The best order of 6 unequal parallel dipoles in a linear harmonic trap

6 classical particles move on the x axis: 3 of kind A (moment q = 1, trap energy 2x²), 2 of kind B (moment q = 2, trap energy 2x²) and 1 of kind C (moment q = 4, trap energy 1.5x²). A pair at distance r adds qq′/r³. Find the order in the ground state, and enclose its energy E₀.

Bounds, including the cost of other orders, are rounded outwards (lower ones down, upper ones up), and the closest rival's energy down and its slack up. Percentages come from the printed bounds.

Clusters first. Write each trap energy as kx²/2. The k total 23, so Lagrange's identity bounds the trap energy below by Σ_pairs kk′r²/46, and each pair can be minimized alone.
pair | number | energy | best r | minimum
AA | 3 | (8/23)r² + 1/r³ | 1.34 | 1.04017
AB | 6 | (8/23)r² + 2/r³ | 1.539 | 1.37251
AC | 3 | (6/23)r² + 4/r³ | 1.872 | 1.52392
BB | 1 | (8/23)r² + 4/r³ | 1.767 | 1.81103
BC | 2 | (6/23)r² + 8/r³ | 2.151 | 2.01083
So E₀ ≥ 21.76. The sum of a triple's three such pair energies has the minimum (certified as below) AAA 4.120 (×1), AAB 4.812 (×6), AAC 4.918 (×3), BAB 5.563 (×3), BAC 5.662 (×6), BBC 7.244 (×1). Each pair lies in 4 triples, and dividing the total by 4 gives E₀ ≥ 26.41. The 15 clusters of 4, divided by 6, give 31.02. The 6 clusters of 5, divided by 4, give 35.69.

In a fixed order each pair energy is convex in x′ − x, so it lies above its tangent at trial positions, a constant force 3qq′/r⁴. The particles then decouple. With G the net force on one from the others, minimizing kx²/2 − Gx gives E ≥ E_trial − Σ (kx − G)²/(2k) for that whole order. Take BAAABC at −2.051, −1.093, −0.362, 0.351, 1.219, 2.581. For each later particle, a row gives the distance, the pair energy and the force on that particle.
B₁ | 0.958, 2.27475, 7.123 | 1.689, 0.41509, 0.737 | 2.402, 0.14431, 0.18 | 3.27, 0.1144, 0.105 | 4.632, 0.0805, 0.052
A₂ | 0.731, 2.56005, 10.506 | 1.444, 0.33212, 0.69 | 2.312, 0.16183, 0.21 | 3.674, 0.08066, 0.066
A₃ | 0.713, 2.75887, 11.608 | 1.581, 0.5061, 0.96 | 2.943, 0.15692, 0.16
A₄ | 0.868, 3.05823, 10.57 | 2.23, 0.3607, 0.485
B₅ | 1.362, 3.16635, 6.974
particle | G | kx | slack
B₁ | −8.197 | −8.204 | 6.1×10⁻⁶
A₂ | −4.349 | −4.372 | 6.6×10⁻⁵
A₃ | −1.485 | −1.448 | 0.00017
A₄ | 1.423 | 1.404 | 4.5×10⁻⁵
B₅ | 4.871 | 4.876 | 3.1×10⁻⁶
C₆ | 7.737 | 7.743 | 6.0×10⁻⁶
The rows' pair energies sum to 3.02905 + 3.13466 + 3.42189 + 3.41893 + 3.16635, and the trap adds 24.27525. The minimum for BAAABC is therefore in [40.44583, 40.44614].

trial for BAAABC | lower | upper | gap/E₀
equal spacing 0.9 from −2.15, matched to the equilibrium | −264 | 48 | 771%
equilibrium rounded to 0.1 | 21 | 41 | 49%
equilibrium rounded to 0.01 | 40.424 | 40.447 | 0.057%
equilibrium rounded to 0.001 | 40.44583 | 40.44614 | 0.00077%
Measured from the final upper bound, the cluster bounds leave 46%, 35%, 23% and 12%.

The closest rival, BBAAAC, taken at −2.191, −1.09, −0.233, 0.48, 1.222, 2.415, has the unbalanced forces −0.026, 0.047, −0.058, 0.041, 0.009, −0.009, so it can't go below its energy less its slack, 40.4787 − 0.0011 = 40.4776. Certifying all 30 orders (up to reflection) at their equilibria, in interval arithmetic, took 0.05 s. The table has the lowest 14 and the highest two.
rank | order | spacings | E, at least
1 | BAAABC | 0.96, 0.73, 0.71, 0.87, 1.36 | 40.44612
2 | BBAAAC | 1.10, 0.86, 0.71, 0.74, 1.19 | 40.4787
3 | BAABAC | 0.96, 0.73, 0.83, 0.87, 1.20 | 41.162
4 | BABAAC | 0.96, 0.85, 0.84, 0.74, 1.19 | 41.185
5 | ABAABC | 0.93, 0.85, 0.71, 0.87, 1.36 | 42.60
6 | ABABAC | 0.93, 0.86, 0.83, 0.86, 1.19 | 43.38
7 | AABABC | 0.80, 0.85, 0.83, 0.87, 1.36 | 43.59
8 | ABBAAC | 0.92, 0.99, 0.83, 0.74, 1.19 | 43.61
9 | AAABBC | 0.80, 0.72, 0.83, 1.00, 1.35 | 43.86
10 | AABBAC | 0.80, 0.84, 0.97, 0.86, 1.19 | 44.58
11 | BAAACB | 0.95, 0.72, 0.71, 1.01, 1.25 | 45.68
12 | ACAABB | 1.06, 1.01, 0.71, 0.85, 1.09 | 47.42
13 | ABAACB | 0.92, 0.85, 0.71, 1.01, 1.25 | 47.93
14 | BAACAB | 0.94, 0.72, 0.97, 0.98, 0.95 | 48.09
29 | AACBBA | 0.78, 0.96, 1.11, 0.97, 0.91 | 54.73
30 | AABCBA | 0.78, 0.83, 1.11, 1.13, 0.90 | 55.20
The first equilibrium's energy is at most 40.44613. So 40.44612 ≤ E₀ ≤ 40.44613, and the ground state is BAAABC. Any inequivalent order costs at least 0.032 more, about 0.079% of E₀.